The electric field gradient at N5 in benzofurazan from density matrices under an energy cap

Benzofurazan, C₆H₄N₂O, has the SMILES c1ccc2nonc2c1, whose order numbers its heavy atoms. It is held planar, with these (y, z) in Å and their images under y → −y: C1 (−0.72, −1.47), C3 (1.45, −0.32), C4 (0.72, 0.91), N5 (1.14, 2.16), O6 (0, 2.91). Hydrogens lie on the outer bisectors, with C–H = 1.09 Å. Ĥ is the Coulomb Hamiltonian of 8 of its 10 valence π electrons (54 electrons in all are frozen) in 8 orbitals: π₂² π₃² π₄² π₅² of Hartree–Fock (RHF) in cc-pVDZ, and the 4 virtual π combinations closest to the STO-3G space. Its rounded integrals define a finite-basis problem, not the continuum one. Energies are in mEh, with totals counted from E(RHF) = −413.207 Eh. The Fock levels are π₂ −528, π₃ −458 (24% each on N5 and N7), π₄ −397 (20% on O6), π₅ −337 (23% each on C3 and C9), π₆ 96 (20% each on N5 and N7), π₇ 244 (22% each on C1 and C2), π₈ 256 (21% each on C3 and C9) and π₉ 439 (18% each on C4 and C8). Percentages are uncertified weights of orbitals on atoms and, below, of vectors in excitations i → a of the RHF determinant (only the largest are listed).

ψ is the lowest of 900 ¹A₁ states (in C₂v), and A is the electric field gradient at N5, Σq(3x² − r²)/r⁵ over all other charges q, about that nucleus, averaged over its C₂v images (in a.u.). Operators are projected on these states. Enclose ⟨A⟩ in ψ by semidefinite programs over the 580 elements of the one- and two-electron density matrices, given the electron number N, the spin S and an upper bound U on the energy. Bounds are rounded outwards. Widths are taken from the printed bounds; other table entries, intermediate steps and diagnostics use unrounded values.

The one-electron matrix of A has the rounded eigenvalues −1.201, −1.09, 0.002 (×2), 0.005 (×2), 0.015, 0.018, and the nuclei and frozen electrons add 1.945. Filling the unrounded ones from either end with 4 pairs gives A₋ = −2.63 ≤ A ≤ A₊ = 2.04. Shell by shell, RHF gives 1.9447 (nuclei and frozen electrons) + 2×0.0092 (π₂) − 2×0.4800 (π₃) − 2×0.0621 (π₄) − 2×0.2946 (π₅) ≈ 0.290. Every state has ⟨O†O⟩ ≥ 0 for O ~ aa (D), a†a† (Q) and a†a (G), and ⟨O†O + OO†⟩ ≥ 0 for aaa (T1) and a†aa (T2). For O ~ a†a that keep its spin and spatial symmetry, the eigenstate ψ also obeys 12 Brillouin equations ⟨[Ĥ, O]⟩ = 0 (B) and, being the lowest, stability, ⟨[O†, [Ĥ, O]]⟩ ≥ 0 (St). So ⟨A⟩ lies between the extremes of A over all density matrices that pass these tests and have ⟨Ĥ⟩ ≤ U; no gap is needed. With U = −96.99, from full CI, verified dual solutions give these intervals, whose widths are in units of 0.0498, the distance from RHF's 0.2896 to the uncertified true 0.2398:
conditions | largest block | seconds | energy ≥ | ⟨A⟩ | width
D and occupations ≤ 2 | 20 | 0.30 | −2175 | [−2.63, 2.04] | 94
DQ | 20 | 0.36 | −831 | [−1.41, 1.14] | 51
DQG | 32 | 0.81 | −113 | [−0.06, 0.52] | 12
DQG + B | 32 | 0.74 | −113 | [0.09, 0.34] | 5.0
DQG + T1 + T2 | 256 | 26 | −97.62 | [0.18, 0.30] | 2.4
DQG + T1 + T2 + B | 256 | 26 | −97.62 | [0.217, 0.259] | 0.84

B removes 57% of the DQG width. It cannot raise the energy bound, since the relaxed set is closed under orbital rotations. T1 and T2 take the distance from that bound to U from 16.01 to 0.63, for which a square-root law predicts a width of 0.58×√(0.63/16.01) ≈ 0.12; it is 0.12. Keeping occupations between 0 and 2, DQG + B gives [0.01, 0.37] without D, [−0.01, 0.35] without Q and [−1.26, 0.74] without G.

On states of this N and S, with the squares O†O sorted by O's spin, the DQG certificates read, with rounded multipliers, A + 0.06 ⪰ 0.00885(U − Ĥ) + squares, whose mean in ψ includes 37% from singlet G, 19% from triplet G and 17% from singlet D; and 0.52 − A ⪰ 0.00905(U − Ĥ) + squares, whose mean in ψ includes 48% from singlet G, 23% from triplet G and 13% from singlet D. DQG's extreme one-electron density matrices (uncertified) differ most in:
element | of A | at the minimum | in ψ | at the maximum
π₅–π₇ | 0.285 | −0.135 | 0.013 | 0.114
π₃–π₇ | 0.369 | −0.105 | −0.008 | 0.134
π₃–π₉ | 0.27 | −0.077 | −0.004 | 0.068
π₅–π₉ | 0.21 | −0.082 | −0.006 | 0.057
The minimum has |⟨[Ĥ, O]⟩| = 140 for the rotation of π₃ into π₇, and a violated doublet T2 condition, led by a†(π₇) a(π₈) a(π₅). The maximum has |⟨[Ĥ, O]⟩| = 160 for the rotation of π₃ into π₇, and a violated doublet T2 condition, led by a†(π₈) a(π₈) a(π₅).

Looser caps give these intervals, beside the extremes over genuine states under the same cap:
cap U | all ¹A₁ states (uncertified) | DQG | DQG + B | DQG + B + St
none | – | [−2.63, 2.04] | [−2.57, 1.95] | [−1.59, 1.20]
0 (RHF) | [−0.47, 0.95] | [−0.55, 0.99] | [−0.25, 0.53] | [−0.25, 0.53]
−89.0 (CISD) | [0.04, 0.44] | [−0.13, 0.58] | [0.05, 0.36] | [0.05, 0.36]
−96.99 (full CI) | [0.233, 0.247] | [−0.06, 0.52] | [0.09, 0.34] | [0.09, 0.34]

Under the RHF and CISD caps, DQG + B gives a narrower interval than perfect knowledge of which density matrices belong to states would. With no cap, B and St leave 60% of DQG's interval, and B alone 97%. The RHF value, 0.2896, is first excluded by DQG + T1 + T2 + B, and that proves that correlation in this space lowers ⟨A⟩ by 0.030 to 0.073 a.u. ⟨A⟩ is positive, as DQG + B is the first to prove.